Bounds on the spin states of a tetrahedron of two-orbital ions with six electrons

The cluster has eight orbitals and six electrons, with model parameters in eV:
- ions A, B, C and D: orbitals a and b at ε = 0; U = 1.5, J = 0.3
Each atom has Σ εᵢnᵢ + U Σ nᵢ↑nᵢ↓, plus Kanamori's (U − 5J/2)nᵢnⱼ − 2J Sᵢ·Sⱼ + J(c†ᵢ↑c†ᵢ↓cⱼ↓cⱼ↑ + h.c.) for each pair of its orbitals. The hopping −t Σσ (c†ᵢσ cⱼσ + h.c.) has t = 0.6 for A(a)–B(a), B(a)–C(a), C(a)–D(a), A(a)–D(a), A(a)–C(a) and B(a)–D(a).

E(S) is this finite model's lowest energy with total spin S, measured from 1.2 eV, the rounded minimum without hopping. Which spin is lowest, and how much of the Hilbert space does a proof need?

Bounds are rounded outwards (lower ones down, upper ones up, after a tiny safety margin that can shift even round values). Differences and percentages come from the printed numbers.

Write n(s) for an atom with n electrons and spin s. The atomic multiplets used below are
- A, B, C and D: 1(1/2) at 0; 2(1) at 0.6; 2(0) at 1.2; 3(1/2) at 3

Sort the states of spin S into classes by the multiplet on each atom, merging classes that differ by a symmetry of the bond pattern. If a state's parts have lengths xₖ, then ⟨H⟩ ≥ Σ fₖxₖ² − 2Σ τₖₗxₖxₗ, where fₖ is class k's atomic energy and τₖₗ, for l < k, is the norm of the hopping between two classes. So this comparison matrix's lowest eigenvalue bounds E(S) from below. H also conserves the parity of the electron count in each of {A(a), B(a), C(a), D(a)}, A(b), B(b), C(b) and D(b), so each parity sector can have its own matrix, and E(S) is at least the least of their bounds. Numerically a lowest state lies in (even, odd, odd, odd, odd) for S = 0 and 3. There the matrix has four classes for S = 0 and one class for S = 3. Hopping within a class lowers f by the amount shown.

class | A B C D | f | τ to earlier rows, S = 0 | τ to earlier rows, S = 3 | x² at the bound, S = 0 | true weight
1 | 2(1) 2(1) 1(1/2) 1(1/2) | 0 | 1.80 within | 1.20 within | 0.564 | 0.648
2 | 2(1) 2(0) 1(1/2) 1(1/2) | 0.6 | 1.20 to 1, 0.849 within | no such state | 0.249 | 0.155
3 | 2(0) 2(0) 1(1/2) 1(1/2) | 1.2 | 1.27 to 2, 0.600 within | no such state | 0.051 | 0.046
4 | 3(1/2) 1(1/2) 1(1/2) 1(1/2) | 1.8 | 1.64 to 1, 1.04 to 2, 0.735 to 3 | no such state | 0.136 | 0.151

With their entries unrounded, the matrices' lowest eigenvalues are at least −3.4030 and −1.2001. Next, keep all states below a cut in f. Alone they give an upper bound. Keeping their coupling to the rest, whose own block is replaced by floors from its comparison matrix, gives a lower bound. For S = 0 the cuts keep 148 and 704 of 1176 states. The last row is a verified diagonalization, and the others took 13 s in all.

method | E(0) | E(1) | E(2) | E(3)
classes by charge alone | ≥ −5.0267 | ≥ −4.8638 | ≥ −4.1494 | ≥ −1.6748
classes by multiplet | ≥ −6.0331 | ≥ −6.4002 | ≥ −4.8449 | ≥ −1.6748
classes by multiplet and parity | ≥ −4.6049 | ≥ −5.0083 | ≥ −3.7255 | ≥ −1.2001
cut at 1 eV | [−4.605, −2.129] | [−4.798, −2.142] | [−3.036, −2.170] | [−1.2001, −1.1999]
cut at 3 eV | [−3.0588, −3.0587] | [−3.0512, −3.0511] | [−3.0356, −3.0355] | [−1.2001, −1.1999]
all states | [−3.05873, −3.05872] | [−3.05111, −3.05110] | [−3.03554, −3.03553] | [−1.20001, −1.19999]

For S = 0 the multiplet bound in the sector shown misses the last row's upper end by 0.34428 eV, or 11% of |E(0)|, which measures the gain from hopping. Making the true state's couplings between classes all negative changes nothing, so the slack comes from its parts not attaining the norms and floors. Finer classes needn't help: for S = 0, 1 and 2, splitting the charge classes by multiplet lowers the bound. The ground state is a singlet, and the triplet is 7.61 to 7.63 meV higher. Given its upper bound, the rows down to the cut at 3 eV already exclude the other spins shown. Comparing the bounds by multiplet and parity with each other would wrongly favour S = 1.

With every hopping scaled, the bound by multiplet and parity and a numerical eigenvector give these brackets.

factor | E(0) | E(1) | E(2) | E(3) | width/|E(0)|
0.25 | [−0.650, −0.596] | [−0.651, −0.588] | [−0.624, −0.571] | [−0.30001, −0.29999] | 9.1%
0.5 | [−1.665, −1.363] | [−1.869, −1.353] | [−1.540, −1.332] | [−0.60001, −0.59999] | 22%
1.5 | [−7.680, −4.816] | [−8.267, −4.811] | [−5.986, −4.799] | [−1.880, −1.799] | 59%
2 | [−10.791, −6.594] | [−11.558, −6.590] | [−8.268, −6.581] | [−2.565, −2.399] | 64%